Four strictly correlated electrons in a dot of 12 squares

In the continuous plane, the density ρ is constant on unit squares, listed with their lowest corners: A (2,0) 0.5, B (3,0) 0.6, C (1,1) 0.2, D (2,1) 0.2, E (3,1) 0.3, F (0,2) 0.3, G (1,2) 0.2, H (2,2) 0.2, J (3,2) 0.2, K (0,3) 0.5, L (1,3) 0.5, M (1,4) 0.3. Pairs at distance d repel with w = 1/d. V is the least mean repulsion of any plan, a joint distribution of the 4 positions with density ρ.

Bounds on V are rounded outwards (lower ones down, upper ones up). Gaps come from the printed numbers.

With ∫rρ = (8.3, 8.7) and ∫r²ρ ≈ 48.467, the mean d² of a pair is at most (2/3)(48.467 − 144.58/4) ≈ 8.215, which would need a fixed centre of mass. As w is falling and convex in d², V ≥ 2.093.

A plan on cell centres becomes a continuous one, with the same distances, when all particles slide together across their cells. This one gives V ≤ 2.713:
probability | cells | d² | repulsion, rounded
0.1 | ABHK | 1, 4, 13, 5, 18, 5 | 1.000 + 0.500 + 0.277 + 0.447 + 0.236 + 0.447 = 2.907
0.2 | AEFL | 2, 8, 10, 10, 8, 2 | 0.707 + 0.354 + 0.316 + 0.316 + 0.354 + 0.707 = 2.754
0.1 | AEGM | 2, 5, 17, 5, 13, 4 | 0.707 + 0.447 + 0.243 + 0.447 + 0.277 + 0.500 = 2.621
0.1 | AGJK | 5, 5, 13, 4, 2, 10 | 0.447 + 0.447 + 0.277 + 0.500 + 0.707 + 0.316 = 2.694
0.1 | BCJL | 5, 4, 13, 5, 4, 5 | 0.447 + 0.500 + 0.277 + 0.447 + 0.500 + 0.447 = 2.618
0.1 | BCKM | 5, 18, 20, 5, 9, 2 | 0.447 + 0.236 + 0.224 + 0.447 + 0.333 + 0.707 = 2.394
0.2 | BDKL | 2, 18, 13, 8, 5, 1 | 0.707 + 0.236 + 0.277 + 0.354 + 0.447 + 1.000 = 3.021
0.1 | BFHM | 13, 5, 20, 4, 5, 5 | 0.277 + 0.447 + 0.224 + 0.500 + 0.447 + 0.447 = 2.342

For a lower bound, take any plan and round each coordinate up or down at random, independently and without bias, to a mesh of spacing h. That adds a variance of h²/6 on average, so if w″ ≤ κ the repulsion rises by at most κh²/6 for each pair and axis, or 2κh² in all. Lowering 1/d to (3c² − d²)/(2c³) for d < c makes κ = 2/c³. Whatever the plan, each cell's weight goes equally to its corners, giving node occupations m. So for any potential u on the nodes, the rounded plan costs at least the mesh bound, Σmu + min(repulsion − Σu), minimized over all their configurations. For h = 1 and c = 2.5, with an optimal u rounded:
y = 0, x = 2, 3, 4: m = 0.125, 0.275, 0.15; u = 0.182, 0.19, 0.056
y = 1, x = 1, 2, 3, 4: m = 0.05, 0.225, 0.4, 0.225; u = 0.284, 0.451, 0.39, 0.201
y = 2, x = 0, 1, 2, 3, 4: m = 0.075, 0.175, 0.2, 0.225, 0.125; u = 0.18, 0.443, 0.54, 0.489, 0.214
y = 3, x = 0, 1, 2, 3, 4: m = 0.2, 0.375, 0.225, 0.1, 0.05; u = 0.189, 0.425, 0.508, 0.394, 0.125
y = 4, x = 0, 1, 2: m = 0.125, 0.325, 0.2; u = 0.082, 0.253, 0.286
y = 5, x = 1, 2: m = 0.075, 0.075; u = 0, 0.023
Rounded down, Σmu is 1.2446 and the minimum is 0.9716, with particles at (3, 1), (0, 2), (3, 2) and (2, 5).

Finer meshes, with upper bounds from sliding plans across cells of side h (the best of which stands for V in gap/V), give
h | nodes | c | mesh bound | 2κh², rounded up | V ≥ | V ≤ | gap/V | time
1 | 22 | 2.5 | 2.216 | 0.256 | 1.960 | 2.713 | 30% | 0.03 s
1/2 | 67 | 2 | 2.391 | 0.125 | 2.266 | 2.530 | 11% | 0.9 s
1/3 | 136 | 1.9 | 2.424 | 0.065 | 2.359 | 2.505 | 5.8% | 11 s

Averages over the finest plan (uncertified):
one electron in | the others' centre | nearest neighbour
A, around (2.5, 0.5) | (2.0, 2.6) | 1.7
B, around (3.5, 0.5) | (1.6, 2.7) | 1.8
C, around (1.5, 1.5) | (2.3, 2.5) | 1.9
D, around (2.5, 1.5) | (1.9, 2.4) | 1.7
E, around (3.5, 1.5) | (1.6, 2.4) | 1.7
F, around (0.5, 2.5) | (2.6, 2.1) | 1.8
G, around (1.5, 2.5) | (2.3, 2.0) | 1.8
H, around (2.5, 2.5) | (2.0, 2.0) | 1.9
J, around (3.5, 2.5) | (1.7, 2.1) | 2.0
K, around (0.5, 3.5) | (2.6, 1.7) | 1.8
L, around (1.5, 3.5) | (2.2, 1.7) | 1.7
M, around (1.5, 4.5) | (2.2, 1.7) | 1.8